Weighted cluster bounds for the Hubbard model on the square lattice of staggered dimers at n = 1

Spin-½ electrons move on an infinite two-dimensional lattice with sites A and B in each cell. Each cell's bonds, with the far end's cell offset in brackets, are of three types:
  α (dimers): A–B, with t = 1
  β (between dimers): B–A(1,0), B–A(0,1), with t = 0.5
  γ (between dimers): B–A(1,1), with t = 0.5
Each site has four bonds.

  H = −Σ_bonds t T_ij + Σ_sites (U/2) q_i²,

with T_ij = Σ_σ (c†_iσ c_jσ + h.c.) and q_i = n_i − 1. Here U = 1. There is n = 1 electron per site, and e is the ground-state energy per site. How well do clusters of 2 to 8 sites, and stars, bound e from below?

Bounds are rounded outwards (lower ones down, upper ones up), and levels are rounded down unless marked “about”; a tiny safety margin can shift even round values. Unless stated otherwise, gaps and percentages come from the printed numbers.

Single bonds. Sharing each site's terms equally among its bonds writes H as a sum of two-site operators h.
  α, 1 per cell: h = −T_12 + 0.125(q_1² + q_2²). With N = 0 to 4 electrons the lowest levels are 0.25, −0.875, 0.125 − 0.125√257 ≥ −1.8790, −0.875 and 0.25.
  β, 2 per cell: h = −0.5 T_12 + 0.125(q_1² + q_2²). The levels are 0.25, −0.375, 0.125 − 0.125√65 ≥ −0.8828, −0.375 and 0.25.
  γ, 1 per cell: the same h as β.
The minima add, so e ≥ [−1.879 + 2 × (−0.8828) − 0.8828]/2 = −2.2637.

Stars. Give each site its own terms and half of each of its bonds. Its neighbours then enter through a single orbital 2, with hopping ½√(Σt²).
  Σt² = 1² + 3 × 0.5², so h = −√0.4375 T_12 + 0.5 q_1², with lowest levels 0.5, 0.25 − 0.5√2 ≥ −0.4572, 0.25 − 0.25√29 ≥ −1.0963, 0.25 − 0.5√2 ≥ −0.4572 and 0.5 for N = 0 to 4.
So e ≥ 2 × (−1.0963)/2 = −1.0963.

Upper bounds come from trial states. Uncorrelated sites, filled at random so as to minimize just the on-site terms, have energy 0. A Hartree–Fock state with no appreciable local spins and about equal densities on all sites gives e ≤ −0.9157. Separate strips holding 7/8 of the bonds, in matrix-product states of bond dimension 120, give e ≤ −0.9039. A gap is the distance from a lower bound to −0.9157, relative to the energy 0.9157 gained over the uncorrelated sites.

Anderson's clusters. Averaging a ground state over the lattice's symmetries keeps its energy and gives equivalent terms equal means. All sites are equivalent. So if a cluster operator h has the same total coefficient, for each type of term, as one cell of H, then 2e = ⟨h⟩, which is at least the lowest level λ of h over all sectors of particle number and Sᶻ. Particle–hole symmetry makes a chemical potential unnecessary. A cluster's means refer to the lowest state of h, or to a mixture if there are several. Several clusters (I, II, …) may share h, and then their λ add. In equal sharing, each of them counts once for every symmetric copy that it has per cell. The table gives the lower bound on e when each total is shared equally, and when the shares are optimized. Sites are named by position, so B10 is site B of cell (1,0).
row | sites | shape | bonds | largest sector | equal weights | optimized | gap | seconds
(a) | A00 B00 A01; A00 B00 A11 | path; path | 1α 1β; 1α 1γ | 9 | −1.6111 | −1.5689 | 71% | 0.1
(b) | B00 A01 B01 A11 | 4-ring | 1α 2β 1γ | 36 | −1.2798 | −1.2749 | 39% | <0.1
(c) | A00 B00 A01 A11 | star | 1α 1β 1γ | 36 | −1.3452 | −1.2707 | 39% | <0.1
(d) | A00 B00 A01 B01 A11 | 4-ring, one dangling site | 2α 2β 1γ | 100 | −1.1902 | −1.1416 | 25% | 0.2
(e) | A00 B00 A01 A10 A11 | star | 1α 2β 1γ | 100 | −1.1977 | −1.0963 | 20% | 0.1
(f) | B00 A01 B01 A10 B10 A11 | two 4-rings | 2α 4β 1γ | 400 | −1.2734 | −1.2733 | 39% | 0.2
(g) | A00 B00 A01 B01 A10 A11 | 4-ring, two dangling sites | 2α 3β 1γ | 400 | −1.1738 | −1.0960 | 20% | 0.9
(h) | A00 B00 A01 B01 A10 B10 A11 | two 4-rings, one dangling site | 3α 4β 1γ | 1225 | −1.1420 | −1.0949 | 20% | 1
(i) | A00 B00 A01 B01 A10 B10 A11 B11 | two 4-rings, two dangling sites | 4α 4β 1γ | 4900 | −1.1108 | −1.0928 | 19% | 3
With equal weights (f) loses to some smaller cluster. Optimized, (e) with 5 sites beats every equal-weight row. At equal size, optimized (c) beats (b), (e) beats (d) and (g) beats (f) despite having fewer bonds.

Number the sites as listed, from 1. Row (a) has bonds α 12, β 23 in I and α 12, γ 23 in II. Its optimized weights round to
  h on I = −0.67 T_12 − T_23 − 0.02 q_1² + 0.56 q_2² + 0.13 q_3².
  h on II = −0.33 T_12 − 0.5 T_23 − 0.01 q_1² + 0.28 q_2² + 0.06 q_3².
With 0, 1, 2, … electrons the lowest levels are about 0.67, −0.88, −2.092, −2.095, −2.092, −0.88, 0.67 on I; 0.33, −0.44, −1.043, −1.044, −1.043, −0.44, 0.33 on II. The proved minima give e ≥ [−2.0951 − 1.0439]/2 = −1.5695. A separate certificate, not shown, has less rounded coefficients, and its own minima over all particle numbers give −1.5689.

Row (d) has bonds α 12 34, β 23 45, γ 25. Its optimized weights round to
  h = −0.34 T_12 − 0.66 T_34 − 0.58 T_23 − 0.42 T_45 − 0.5 T_25 + 0.01 q_1² + 0.45 q_2² + 0.24 q_3² + 0.34 q_4² − 0.04 q_5².
The levels are about 1.00, −0.40, −1.66, −2.03, −2.284, −2.283, −2.284, −2.03, −1.66, −0.40, 1.00. The proved minimum gives e ≥ −2.2839/2 ≥ −1.1420. A separate certificate with less rounded coefficients gives −1.1416.

Row (e) has bonds α 12, β 23 24, γ 25. Its optimized weights round to
  h = −T_12 − (T_23 + T_24)/2 − 0.5 T_25 + q_2².
The levels are about 1.00, −0.91, −2.193, −2.193, −2.193, −2.193, −2.193, −2.193, −2.193, −0.91, 1.00. The proved minimum gives e ≥ −2.1926/2 = −1.0963.

Row (i) has bonds α 12 34 56 78, β 23 25 47 67, γ 27. In its certificate, h is the sum over rows of the coefficient times the average of the operators.
operators | equal share | mean at equal shares (uncertified) | optimized coefficient, rounded
T_ij on α bonds, total −1:
  T_12, T_78 | 1/2 | 1.47 | −0.95
  T_34, T_56 | 1/2 | 1.59 | −0.05
q_i², total 1:
  q_1², q_8² | 1/4 | 0.38 | 0.15
  q_2², q_7² | 1/4 | 0.45 | 0.81
  q_3², q_4², q_5², q_6² | 1/2 | 0.40 | 0.04
The terms that leave no choice add −(T_23 + T_25 + T_47 + T_67)/4 − 0.5 T_27.
The levels are about 1.00, −0.21, −1.23, −1.67, −2.08, −2.11, −2.141, −2.167, −2.185, −2.167, −2.141, −2.11, −2.08, −1.67, −1.23, −0.21, 1.00. The proved minimum gives e ≥ −2.1855/2 ≥ −1.0928. Equal weights let ⟨T_34⟩ exceed ⟨T_12⟩ by 0.12, and the optimum brings both to about 1.49.

Reweighting (i) gains 0.0180, or 9.2% of its gap at equal weights. By the unrounded bounds of separate runs, reweighting only T_ij gives 29% of that gain and only q_i² gives 28%.

The gap 0.1771 of (i) splits among the terms of H by the difference of their uncertified means:
term | coefficient per site | mean in the bound | in the best trial state | part of the gap
T_ij on α bonds | −0.5 | 1.494 | 1.699 | −0.103
T_ij on β bonds | −0.5 | 0.743 | 0.422 | 0.161
T_ij on γ bonds | −0.25 | 0.745 | 0.422 | 0.081
q_i² | 0.5 | 0.424 | 0.500 | 0.038

Result: −1.0928 ≤ e ≤ −0.9157, a gap of 19%. The lower bound comes from row (i), as worked above.